Temple's bound for Li₂H₇¹²⁺ as a heptagonal bipyramid

Nuclei 1–7 (charge 1) are at height z = 0, 2.875 from the z axis, at azimuths 0°, 360/7°, …, 2160/7°; nucleus 8 (charge 3) is at (0,0,1.5); nucleus 9 (charge 3) is at (0,0,−1.5). They are held fixed. An electron in ℝ³, at distances r₁, …, r₉ from them, has H = −½Δ − 1/r₁ − … − 1/r₇ − 3/r₈ − 3/r₉ in atomic units. We enclose its ground energy E from a trial function's mean ⟨H⟩ and variance σ².

Bounds are rounded outwards (lower ones down, upper ones up), and gaps come from the printed numbers. Each basis's ⟨H⟩ and Eckart's numerator are rounded up, and ρ and Eckart's denominator down.

The point group D₇h makes the sites within {1–7} and {8,9} equivalent. The distances, which the sums use unrounded, are
site | to 1–7 | to 8,9 | others' charge/distance, summed | ⟨H⟩ in its 1s orbital
1 | 2.49 (×2), 4.50 (×2), 5.61 (×2) | 3.24 (×2) | 3.45 | −3.92
8 | 3.24 (×7) | 3 | 3.16 | −7.66

The ground state has no node, so the group leaves it unchanged, and all trial functions below are invariant too. If ρ is at most the next level of that symmetry, then ⟨(H−E)(H−ρ)⟩ ≥ 0, so E ≥ ⟨H⟩ − σ²/(ρ − ⟨H⟩) once ⟨H⟩ < ρ. Birman–Schwinger with N Sturmian shells on each of the 9 sites and a bounded tail certifies these floors under the first three such levels:
N | lowest | second | third | time
2 | −20.1 | −12.6 | −11.7 | 10 ms
4 | −12.6 | −6.27 | −6.13 | 10 ms
6 | −9.82 | −5.38 | −4.48 | 20 ms
8 | −8.64 | −5.20 | −4.23 | 30 ms
12 | −7.97 | −5.08 | −4.19 | 0.1 s
20 | −7.750 | −5.035 | −4.176 | 2.7 s
So take ρ = −5.04.

As a first trial function u, add up
2e^(−0.8rᵢ²) + 10e^(−4rᵢ²) + 8e^(−25rᵢ²) for i = 8,9.
With T = −½Δ and V = T − H, normalized u has ⟨T⟩ = 4.64, ⟨V⟩ = 12.24, ‖Tu‖² = 77.2, 2⟨Tu,Vu⟩ = 222.9 and ⟨V²⟩ = 224.0. So ⟨H⟩ is in [−7.61, −7.60] and σ² = ‖Hu‖² − ⟨H⟩² ≈ 77.2 − 222.9 + 224.0 − 57.9, from unrounded integrals, is at most 20.5, which gives E ≥ −7.61 − 20.5/2.56 ≥ −15.7.

Now give each site Gaussians with exponents 0.2×2.5ʲ, j = 0–31 for s, 1–10 for p, 1–6 for d and 2–4 for f, and keep their combinations of that symmetry; the interval integrals take 12 s. Temple uses the Ritz vector, and Lehmann's bound is Temple's maximized over the basis, which grows in j or in angular momentum, whichever gives the smaller σ². The split is the percentage of σ² within 0.04 of a site, from 0.04 to 0.4, and beyond 0.4 (uncertified).
basis | size | ⟨H⟩ | σ² ≤ | split | Temple | Lehmann | its gap/(−E)
s, j≤3 | 8 | −7.238 | 19.8 | 38/54/8 | −16.25 | −11.46 | 55%
s, j≤6 | 14 | −7.653 | 15.2 | 87/13/<1 | −13.48 | −10.45 | 36%
s, j≤10 | 22 | −7.666 | 3.09 | 98/1/1 | −8.85 | −8.59 | 12%
s, j≤15 | 32 | −7.666 | 0.369 | 86/1/13 | −7.81 | −7.81 | 1.9%
s, j≤20 | 42 | −7.6664 | 0.0849 | 39/6/55 | −7.699 | −7.698 | 0.41%
sp, j≤20 | 62 | −7.6798 | 0.0347 | 93/1/6 | −7.693 | −7.693 | 0.17%
sp, j≤25 | 72 | −7.67986 | 0.00578 | 57/4/39 | −7.6821 | −7.6817 | 0.024%
sp, j≤31 | 84 | −7.679869 | 0.00277 | 11/7/82 | −7.68092 | −7.68053 | 0.0086%
spd, j≤31 | 102 | −7.680186 | 0.000684 | 36/10/54 | −7.68045 | −7.68040 | 0.0028%
spdf, j≤31 | 111 | −7.680199 | 0.000513 | 44/9/47 | −7.68040 | −7.68038 | 0.0024%
In the last row Temple's bound is 0.000513/2.64 ≈ 0.00019 under ⟨H⟩, and beats the Sturmian floor −7.750.

Raising the top exponent from 1907 to 186265 divides σ² by 8.4 and lifts Temple's bound by 1.0, while the unrounded ⟨H⟩ moves by 6×10⁻⁵. A missing cusp costs variance in proportion to (charge × ψ)² at the site. The best ψ has |ψ| = 0.00075 at {1–7} and |ψ| = 2.1 at {8,9}, which, counting every site, predicts shares of <1% and 100%; within 0.04 of the sites, the row s, j≤10 has <1% and 100%. In the row s, j≤3, Lehmann's vector cuts Temple's error, measured from −7.680199, 2.3-fold although only 53% of it is the wanted state; 21% is the last row's second Ritz state, at −5.02.

Leaving out some of the 111 functions moves the two unrounded bounds as follows:
left out | ⟨H⟩ rises by | Lehmann falls by
j>10 | 6.0×10⁻⁵ | 0.19
exponents up to 0.5 | 0.0069 | 0.0019
p | 0.011 | 0.0041
d | 0.00032 | 0.00014
f | 1.2×10⁻⁵ | 2.1×10⁻⁵
those on {1–7} | 3.1×10⁻⁶ | 6.0×10⁻⁶
those on {8,9} | 2.7 | no bound is left

The second level's floor from N = 2, −12.6, is under E itself and can't serve as ρ. With ρ = −6.27 from N = 4, Temple's last gap would be 0.00036 in place of 0.00019. Ignoring symmetry, ρ couldn't exceed the first excited level, about −7.6607 (uncertified), which would widen the gap at least 135-fold. Lehmann's method with two levels under ρ = −4.18 gives E ≥ −7.68033. Its floor for the second level of this symmetry, with the second Ritz value, puts that level in [−5.030, −5.019], which is [2.650, 2.662] above E. By Eckart's inequality, at most (⟨H⟩ − E)/(ρ − E) ≤ 0.00014/2.64 ≤ 5.4×10⁻⁵ of the last Ritz vector's squared norm lies outside the true state. Altogether −7.68033 ≤ E ≤ −7.680199.